The spinless Salpeter equation for a particle of mass 0.5 in a sum of two powers

In the continuum in three dimensions (ħ = c = 1), H = √(p² + 0.25) + V(r), with V = r² − 4/√r. Bound the lowest level E for ℓ = 0, 1 and 3. Gaps are relative to the kinetic energy, without the rest mass.

Bounds are rounded outwards (lower ones down, upper ones up). Gaps and other percentages come from the printed numbers.

Two local substitutes for the root give lower bounds. One is Herbst's inequality, which in the sector ℓ is |p| ≥ C/r with C = 2Γ(ℓ/2 + 1)²/Γ(ℓ/2 + ½)². It's applied after √(p² + 0.25) ≥ s|p| + 0.5√(1 − s²) for any s in [0, 1]. The other uses that the square root is operator monotone: for any φ(r), 0.25 + p² ≥ M = 0.25 + φ′ + (2ℓ + 2)φ/r − φ², so H ≥ V + √M if M ≥ 0. From above, the root lies below each tangent (0.25 + p² + μ²)/(2μ), which gives a Schrödinger operator, and Ritz's method can take it exactly in momentum space. All bounds are proved in interval arithmetic. Brackets show the gap to the best bound on the other side.

For ℓ = 0, where the kinetic energy is about 4.35 (uncertified):
- With C = 2/π and s = 1, V + C/r ≥ −6.273, with its minimum at r ≈ 0.10, so E ≥ −6.28 (50%).
- φ = 1.6/(0.2 + r) gives M = 0.25 + 3.2/(r(0.2 + r)) − 4.16/(0.2 + r)² and E ≥ −5.14 (24%), tightest at r ≈ 0.19.
- φ = 1.69/(0.2 + r) − 0.056r/(0.0004 + r²) gives M = 0.25 + 3.38/(r(0.2 + r)) − 0.168/(0.0004 + r²) − 4.5461/(0.2 + r)² + 0.18928r/((0.2 + r)(0.0004 + r²)) + 0.108864r²/(0.0004 + r²)² and E ≥ −5.04 (22%), tightest at r ≈ 0.013 and 0.20.
- The best φ solves a Klein–Gordon problem: a validated node count shows 0.25 + p² ≥ max(−4.76 − V, 0)², so E ≥ −4.76 (15%).
- The nonrelativistic tangent μ = 0.5 adds 0.5 to the level of p² + V, at most −1.323, so E ≤ −0.82 (91%).
- The tangent μ = 4.3 adds about 2.179 to the level of p²/8.6 + V, at most −5.550, so E ≤ −3.37 (32%).
- The radial function e^(−5.5r) has ⟨V⟩ ≈ −8.719 and ⟨p²⟩ = 30.25, so Jensen's inequality would put its kinetic term below 5.523. Its momentum density, ∝ p²/(p² + 30.25)⁴, gives about 4.706, so E ≤ −4.01 (17%).
- Polynomials of 4, 6 and 8 terms times e^(−8r) give E ≤ −4.0746, −4.0872 and −4.0889 (2.2 s).
So −4.76 ≤ E ≤ −4.0889, a gap of 15%. The last Ritz step gained 0.25% of that.

For ℓ = 1, where the kinetic energy is about 3.25 (uncertified):
- With C = π/2 and s = 0.99, V + 0.99C/r ≥ −2.306, with its minimum at r ≈ 0.46, and the mass adds about 0.071, so E ≥ −2.24 (27%).
- φ = 4e^(−0.5r) gives M = 0.25 + 16e^(−0.5r)/r − 2e^(−0.5r) − 16e^(−r) and E ≥ −1.69 (10%), tightest at r ≈ 0.56.
- φ = 4.46e^(−0.5r) − 9r e^(−5r) gives M = 0.25 + 17.84e^(−0.5r)/r − 2.23e^(−0.5r) − 19.8916e^(−r) − 45e^(−5r) + 45r e^(−5r) + 80.28r e^(−5.5r) − 81r²e^(−10r) and E ≥ −1.57 (6.7%), tightest at r ≈ 0.28 and 0.59.
- The best φ gives E ≥ −1.49 (4.2%).
- The nonrelativistic tangent μ = 0.5 adds 0.5 to the level of p² + V, at most 1.504, so E ≤ 2.01 (108%).
- The tangent μ = 3.7 adds about 1.884 to the level of p²/7.4 + V, at most −2.957, so E ≤ −1.07 (13%).
- The radial function r e^(−4.1r) has ⟨V⟩ ≈ −5.105 and ⟨p²⟩ = 16.81, so Jensen's inequality would put its kinetic term below 4.131. Its momentum density, ∝ p⁴/(p² + 16.81)⁶, gives about 3.753, so E ≤ −1.35 (4.3%).
- Polynomials of 4, 6 and 8 terms times r e^(−6r) give E ≤ −1.3523, −1.3529 and −1.3530 (1.6 s).
So −1.49 ≤ E ≤ −1.3530, a gap of 4.2%. The last Ritz step gained under 0.1% of that.

For ℓ = 3, where the kinetic energy is about 3.78 (uncertified):
- With C = 9π/8 and s = 1, V + C/r ≥ 0.517, with its minimum at r ≈ 0.93, so E ≥ 0.51 (18%).
- φ = 4.2e^(−0.2r) gives M = 0.25 + 33.6e^(−0.2r)/r − 0.84e^(−0.2r) − 17.64e^(−0.4r) and E ≥ 0.88 (8.6%), tightest at r ≈ 0.91.
- φ = 4.23e^(−0.2r) − 19r e^(−5r) gives M = 0.25 + 33.84e^(−0.2r)/r − 0.846e^(−0.2r) − 17.8929e^(−0.4r) − 171e^(−5r) + 95r e^(−5r) + 160.74r e^(−5.2r) − 361r²e^(−10r) and E ≥ 0.93 (7.2%), tightest at r ≈ 0.27 and 0.88.
- The best φ gives E ≥ 1.163 (1.1%).
- The nonrelativistic tangent μ = 0.5 adds 0.5 to the level of p² + V, at most 6.1197, so E ≤ 6.620 (144%).
- The tangent μ = 4.3 adds about 2.1791 to the level of p²/8.6 + V, at most −0.8238, so E ≤ 1.356 (5.1%).
- The radial function r³ e^(−4.6r) has ⟨V⟩ ≈ −3.1597 and ⟨p²⟩ = 21.16, so Jensen's inequality would put its kinetic term below 4.6271. Its momentum density, ∝ p⁸/(p² + 21.16)¹⁰, gives about 4.3839, so E ≤ 1.225 (1.6%).
- Polynomials of 4, 6 and 8 terms times r³ e^(−5r) give E ≤ 1.20441, 1.20373 and 1.20372 (1.8 s).
So 1.163 ≤ E ≤ 1.20372, a gap of 1.1%. The last Ritz step gained under 0.1% of that.

The step from ℓ = 0 to ℓ = 1 is therefore between 2.59 and 3.41.